Cutting 2,1,3-benzothiadiazole into fragments: lower bounds in the Hubbard model

The molecule is C₆H₄N₂S, with the SMILES c1ccc2nsnc2c1. Its nine heavy atoms, numbered in that order, have one π orbital each, and the 10 bonds are 1–2–…–9, 1–9 and 4–8. The Hamiltonian is H = −t Σ hᵢⱼ + Σ εᵢnᵢ + U Σ nᵢ↑nᵢ↓, where hᵢⱼ = Σσ (c†ᵢσ cⱼσ + h.c.) hops along a bond. Here t = 1 and U = 3, so energies are in units of t. The site energy εᵢ is −0.5 on nitrogens 5 and 7, −2.5 on sulfur 6, and 0 elsewhere.

We bound E₀, the lowest energy of this finite lattice model with 10 π electrons, using interacting pieces of at most six atoms.

Bounds are rounded outwards (lower ones down, upper ones up, after a tiny safety margin that can shift even round values). Gaps and percentages come from the printed numbers.

From above, the best determinant found, which breaks spin symmetry with |n↑ − n↓| up to 0.59, gives −8.652 and a Lanczos vector of spin 0 over 15,876 determinants gives E₀ ≤ −9.620, with a hopping energy of −10.6. For a lower bound, put xᵢ = nᵢ − 1 and qᵢ = xᵢ²/2. Since Σxᵢ = 1, the on-site terms equal 3Σqᵢ − 0.5x₅ − 2.5x₆ − 0.5x₇ − 2, and any multiple μ(Σxᵢ − 1) can be subtracted. If H is cut into pieces, E₀ is at least the sum of their lowest eigenvalues, each taken over all electron numbers N and spins S (Anderson's bound).

Start with the pentagons and hexagons. Each term is shared equally among those of the two pieces that contain it. Here μ = 0.6, which leaves a constant of −1.4.

piece | how many | N, S | energy ≥
−(h₁₂ + h₁₉ + h₂₃ + h₃₄ + h₈₉) − 0.5h₄₈ + 3(q₁ + q₂ + q₃ + q₉) + 1.5(q₄ + q₈) − 0.6(x₁ + x₂ + x₃ + x₉) − 0.3(x₄ + x₈) | 1 | 6, 0 | −4.389
−(h₄₅ + h₅₆ + h₆₇ + h₇₈) − 0.5h₄₈ + 1.5(q₄ + q₈) + 3(q₅ + q₆ + q₇) − 0.3(x₄ + x₈) − 1.1(x₅ + x₇) − 3.1x₆ | 1 | 6, 0 | −5.008

So E₀ ≥ −1.4 − 4.389 − 5.008 = −10.797. The pieces' ground states disagree: ⟨h₄₈⟩ is 0.79 in {4, 5, 6, 7, 8} but 0.88 in {1, 2, 3, 4, 8, 9} (the symmetry-averaged trial state has 0.94). Moving a little of a term to the piece where it contributes the higher energy raises the sum.

The next table tunes the shares, then adds a free-electron piece that spans the whole graph (its minimum is −Σ|one-electron levels|), and then lets overlapping pieces trade terms Sᵢ·Sⱼ, xᵢxⱼ and longer hops that cancel in the sum. Each entry has its own tuned μ.

pieces | how many | atoms in each | equal | tuned | free piece | trades | gap/hopping energy | seconds
bonds | 10 | 2 | −15.879 | −15.573 | −12.637 | −12.637 | 28% | 1.2
stars (an atom and its neighbours) | 9 | 3–4 | −11.667 | −10.678 | −10.668 | −10.554 | 8.8% | 2.3
connected triples | 13 | 3 | −12.179 | −11.519 | −11.184 | −10.971 | 13% | 2.0
pentagons and hexagons | 2 | 5–6 | −10.791 | −10.778 | −10.547 | −10.420 | 7.5% | 4.0
connected sets of four | 19 | 4 | −11.835 | −10.368 | −10.368 | −10.111 | 4.6% | 8.9
bonds with all their neighbours | 10 | 4–6 | −11.110 | −10.211 | −10.211 | −9.943 | 3.0% | 17

For the bonds with all their neighbours, the three steps remove 60%, 0% and 18% of the equal shares' gap. The connected sets of four end above the pentagons and hexagons, although the latter have up to six atoms.

Here is a whole certificate on the bonds with all their neighbours, with the shares from the column “tuned” rounded. Here μ = 0.36, which leaves a constant of −1.64. One piece is left with no terms. Copies are images under the symmetry (1↔2, 3↔9, 4↔8, 5↔7). A piece's slack is its mean in the symmetry-averaged trial state less its bound.

piece | copies | N, S | energy ≥ | slack
−0.39h₁₂ − 0.87h₂₃ − 0.37h₃₄ + 0.34q₁ + 2.05q₂ + 2.7q₃ + 0.06q₄ − 0.12x₁ − 0.16x₂ − 0.27x₃ − 0.13x₄ | 2 | 5, 1/2 | −1.300 | 0.148
−0.22h₁₂ − 0.13(h₁₉ + h₂₃) + 0.61(q₁ + q₂) + 0.14(q₃ + q₉) − 0.08(x₁ + x₂ + x₃ + x₉) | 1 | 5, 1/2 | −0.388 | 0.036
0.01(q₈ + q₉) | 2 | 2, 0 or 2, 1 | −0.001 | 0.004
−0.63h₃₄ − 0.94h₄₅ − 0.5h₄₈ − 0.65h₅₆ + 0.15q₃ + 2.95q₄ + 2.45q₅ + 0.87q₆ − 0.01(x₃ + x₈) − 0.21x₄ − 0.68x₅ − 0.84x₆ | 2 | 6, 0 | −2.284 | 0.118
−0.06h₄₅ − 0.2h₅₆ − 0.15h₆₇ − 0.02q₄ + 0.42q₅ + 0.63q₆ + 0.13q₇ − 0.01x₄ − 0.12x₅ − 0.59x₆ − 0.06x₇ | 2 | 6, 0 | −0.515 | 0.016

So E₀ ≥ −1.64 − 2×1.300 − 0.388 − 2×0.001 − 2×2.284 − 2×0.515 = −10.228. The slacks of all copies add up to 0.608, which is this certificate's gap, and 49% of that lies in the piece on {1, 2, 3, 4} and its image. The best entry in the table of all the cuts gives −9.943 ≤ E₀ ≤ −9.620.